Where are the electrons of W²⁹⁺?

W²⁹⁺ (rhodium-like tungsten) has 45 electrons and a fixed nucleus, with H = Σᵢ(−½∇ᵢ² − 74/rᵢ) + W (continuum, nonrelativistic, atomic units), where W sums 1/rᵢⱼ over 990 pairs. Let n count the electrons within R of the nucleus. Bound ⟨n⟩ in an exact ground state, of energy E, for R = 0.027, 0.096, 0.29 and 0.7 bohr.

Bounds are rounded outwards (lower ones down, upper ones up). The gap and percentages come from the printed numbers.

The Hartree–Fock determinant [Kr] 4d⁹ ²D gives E ≤ −14880. So for any number t, a lower bound L on H + tn gives, in the ground state, t⟨n⟩ ≥ L − E ≥ L + 14880. Smearing the 45 electrons to Gaussians of width s lowers their repulsion, and their difference from a screening charge (charges q shaped like exp(−r²/a²)) has a positive Coulomb energy. Dropping that square gives Onsager's inequality W ≥ Σᵢu(rᵢ) − D, with u(r) = maxₛ[Σq erf(r/√(a² + s²))/r − 1/(√(2π)s)] and D = ΣΣqq′/√(π(a² + a′²)). That leaves independent electrons, whose lowest levels we add up. At t = 0, (q, a) = (1.7, 0.02), (5.4, 0.055), (16.3, 0.14), (21.5, 0.38) gives D ≤ 3996.00 (the unrounded sum of self-energies near 57.6, 212, 757, 485 and cross terms near 177, 221, 108, 660, 341, 976). At a few radii, with one term for each Gaussian and the smeared electron's self-energy last, adding the terms as rounded:

r | best s | u(r) | screened charge 74 − ru
0.01 | 0.014 | 74 + 106 + 131 + 64 − 28 = 347 | 70.5
0.02 | 0.016 | 62 + 102 + 130 + 64 − 25 = 333 | 67.3
0.05 | 0.025 | 33.1 + 81.9 + 124.2 + 63.3 − 16.0 = 286.5 | 59.7
0.1 | 0.039 | 17.0 + 52.1 + 109.1 + 62.1 − 10.2 = 230.1 | 51.0
0.2 | 0.067 | 8.5 + 27.0 + 75.9 + 57.7 − 6.0 = 163.1 | 41.4
0.5 | 0.17 | 3.40 + 10.80 + 32.56 + 39.16 − 2.35 = 83.57 | 32.2
1 | 0.40 | 1.70 + 5.40 + 16.29 + 21.28 − 1.00 = 43.67 | 30.3

Lower bounds on the filled levels of −½∇² − 74/r + u are 1s² −2406.82, 2s² −433.70, 2p⁶ −418.88, 3s² −131.19, 3p⁶ −124.15, 3d¹⁰ −110.70, 4s² −54.24, 4p⁶ −51.14, 4d⁹ −45.45, so E ≥ −11132.97 − 3996.00 ≥ −15129. That gap, 249 or 1.7% of the upper bound's size, gets divided by t, so t can't be small, while a large t distorts the atom.

The term tn is a barrier of radius R for t > 0, which bounds the count from below, and a well for t < 0, which bounds it from above. The screening is refitted each time. The table has the best t tried from a round series, and, if that gives information, a smaller and a larger one.

R | t | L | count
0.027 | 500 | −14184 | ≥ 1.3
0.027 | 1000 | −13324 | ≥ 1.5
0.027 | 2000 | −11900 | ≥ 1.4
0.027 | −500 | −16166 | ≤ 2.6
0.027 | −1000 | −17308 | ≤ 2.5
0.027 | −2000 | −20027 | ≤ 2.6
0.096 | 100 | −14156 | ≥ 7.2
0.096 | 200 | −13267 | ≥ 8.0
0.096 | 500 | −11287 | ≥ 7.1
0.096 | −100 | −16197 | ≤ 13.2
0.096 | −200 | −17378 | ≤ 12.5
0.096 | −500 | −21722 | ≤ 13.7
0.29 | 50 | −13759 | ≥ 22.4
0.29 | 100 | −12543 | ≥ 23.3
0.29 | 200 | −11118 | ≥ 18.8
0.29 | −20 | −15705 | ≤ 41.3
0.29 | −50 | −16626 | ≤ 35.0
0.29 | −100 | −18480 | ≤ 36.0
0.7 | 15 | −14475 | ≥ 27.0
0.7 | 30 | −13869 | ≥ 33.7
0.7 | 70 | −12633 | ≥ 32.1
0.7 | −700 | −46587 | ≤ 45.3 (no information)

For the barrier of height 100 and radius 0.29, (q, a) = (1.7, 0.02), (6.7, 0.06), (7.4, 0.16), (29, 0.42) gives D ≤ 3097.98 and, per electron, the lower bounds 1s² −2355.07, 2s² −373.63, 2p⁶ −360.75, 3s² −81.72, 3p⁶ −73.54, 3d¹⁰ −57.46, 4s² −43.75, 4p⁶ −40.57, 4d⁹ −34.69, so H + tn ≥ −9444.31 − 3097.98 ≥ −12543. Hence ⟨n⟩ ≥ (−12543 + 14880)/100 ≥ 23.3. Keeping the screening of t = 0 would give only 21.5.

For the well of depth 50 and radius 0.29, (q, a) = (1.7, 0.02), (5.5, 0.055), (22.3, 0.16), (15.5, 0.34) gives D ≤ 4467.00 and, per electron, the lower bounds 1s² −2441.30, 2s² −468.42, 2p⁶ −453.51, 3s² −163.58, 3p⁶ −157.15, 3d¹⁰ −144.80, 4s² −56.30, 4p⁶ −53.59, 4f⁹ −51.75, so H + tn ≥ −12158.45 − 4467.00 ≥ −16626. Hence ⟨n⟩ ≤ (−16626 + 14880)/(−50) ≤ 35.0. Keeping the screening of t = 0 would give only 35.8.

Taking the best rows, and that the count lies between 0 and 45:

R | subshells with ⟨r⟩ < R | determinant's count | certified count | enclosed charge 74 − ⟨n⟩
0.027 | 1s | 2.0 | 1.5 to 2.5 | 71.5 to 72.5
0.096 | 1s 2s 2p | 10.0 | 8.0 to 12.5 | 61.5 to 66.0
0.29 | 1s 2s 2p 3s 3p 3d | 28.1 | 23.3 to 35.0 | 39.0 to 50.7
0.7 | 1s 2s 2p 3s 3p 3d 4s 4p 4d | 44.0 | 33.7 to 45.0 | 29.0 to 40.3

The intervals span 50%, 45%, 42% and 26% of the determinant's counts. On average at most 11.3 electrons lie beyond 0.7 bohr.